Bottom of the lowest band, from local energies, in a face-centred cubic lattice with space group Fd3̄m

A particle in the infinite continuum has H = −∇² + V, where

V = −8 C₁ − 3 C₂
C₁ = sin(x + y) sin z + cos(x − y) cos z
C₂ = cos(3x + y + z) + cos(3x + y − z) + cos(3x − y + z) − cos(3x − y − z) + cyclic

Lengths are in units of a/2π and energies of (2πħ/a)²/2m, for a cube of side a. Reciprocal vectors G = (h, j, l) have integer entries that are all even or all odd, and |G|² = h² + j² + l². Bound the least energy E₀, which is measured from V's mean. “+ cyclic” adds the two images, under x → y → z → x, of all the terms before it in its sum.

Bounds are rounded outwards (lower ones down, upper ones up). Percentages come from the printed numbers.

Term by term V ≥ −(8×2 + 3×12) = −52, and subdividing the cell proves V ≥ v = −26.1. To improve on E₀ ≥ −26.1, write H = (∇ + ∇S)†·(∇ + ∇S) + ε, with S real and periodic. Here ε = V + ∇²S − |∇S|² is the local energy of exp(−S). The first term is nonnegative and annihilates exp(−S), so min ε ≤ E₀ ≤ max ε (Barta).

Build S from C₁ and C₂. Each symmetrized wave C below has −∇²C = tC, so its coefficient in ∇Cᵢ·∇Cⱼ is that in CᵢCⱼ times (tᵢ + tⱼ − t)/2.

wave | t | size at most
C₁ | 3 | 2
C₂ | 11 | 12
C₃ = cos(2x + 2y) − cos(2x − 2y) + cyclic | 8 | 6
C₄ = cos 2x cos 2y cos 2z | 12 | 1
C₅ = cos 4x + cos 4y + cos 4z | 16 | 3
C₆ = cos 4x sin 2y sin 2z + cyclic | 24 | 3
C₇ = cos(4x + 4y) + cos(4x − 4y) + cyclic | 32 | 6
C₈ = sin 4x sin 4y cos 2z + cyclic | 36 | 3
C₉ = sin 6x sin 2y + sin 6x sin 2z + cyclic | 40 | 6
C₁₀ = cos 6x cos 2y cos 2z + cyclic | 44 | 3

C₁² = 1/2 − (1/4) C₃ + (1/2) C₄, so |∇C₁|² = 3/2 + (1/4) C₃ − (3/2) C₄
C₁C₂ = C₃ + 3 C₄ + C₅ + C₆, so ∇C₁·∇C₂ = 3 C₃ + 3 C₄ − C₅ − 5 C₆
C₂² = 6 − 3 C₃ + 12 C₄ − 8 C₆ + 2 C₇ − 4 C₈ − 2 C₉ + 2 C₁₀, so |∇C₂|² = 66 − 21 C₃ + 60 C₄ + 8 C₆ − 10 C₇ + 28 C₈ + 18 C₉ − 22 C₁₀

For S = s₁C₁ + s₂C₂, ε has mean −1.5 s₁² − 66 s₂², and its terms include C₁ times −8 − 3 s₁ and C₂ times −3 − 11 s₂.

The coefficients −8/3 and −3/11 would make ∇²S cancel V. Tuned for a term-by-term estimate, S = −0.43 C₁ − 0.14 C₂ gives
ε = −1.57095 − 6.71 C₁ − 1.46 C₂ + 0.004175 C₃ − 1.25985 C₄ + 0.1204 C₅ + 0.4452 C₆ + 0.196 C₇ − 0.5488 C₈ − 0.3528 C₉ + 0.4312 C₁₀.
The waves add up to at most 40.16 in size, so E₀ ≥ −41.8, which is no better than v.

Tuned for the true minimum, S = −1.1 C₁ − 0.17 C₂ gives
ε = −3.7224 − 4.7 C₁ − 1.13 C₂ − 0.8176 C₃ − 1.041 C₄ + 0.374 C₅ + 1.6388 C₆ + 0.289 C₇ − 0.8092 C₈ − 0.5202 C₉ + 0.6358 C₁₀.
Subdivision proves −12.7 ≤ ε ≤ 12 everywhere.

Since min ε is concave in S, it can be maximized numerically, and then proved by subdivision. The listed waves join S in order of their terms' sizes in the last ε above. The shortfall is measured from the upper end of −10.312 ≤ E₀ ≤ −10.311, which Ritz's method and a Schur complement give in 811 fully symmetric functions (the ground state is positive, so it has that symmetry).

waves in S | rounded coefficients of C₁, C₂ | E₀ ≥ | relative shortfall | time
C₁ and C₂ | −1.1, −0.17 | −12.6 | 22% | 3.4 s
+ C₃, C₆ | −1.4, −0.16 | −12.3 | 19% | 0.6 s
+ C₈, C₉, C₁₀ | −1.5, −0.20 | −11.16 | 8.2% | 0.9 s
+ C₄, C₅, C₇ | −1.3, −0.23 | −11.03 | 7.0% | 0.9 s

The dual of the first row minimizes the energy over densities subject only to the uncertainty relation ⟨−∇²⟩ ≥ (9/4) ⟨C₁⟩²/⟨3/2 + (1/4) C₃ − (3/2) C₄⟩ and those for other mixtures of C₁ and C₂. These means are uncertified:

mean of | relaxed density | ground state
C₁ | 0.81 | 0.81
C₂ | 3.6 | 3.3
−∇² | 4.7 | 6.0

Second-order perturbation theory gives −8²×(1/2)/3 − 3²×6/11 ≈ −15.58, which is provably too low, by about 51% of |E₀|.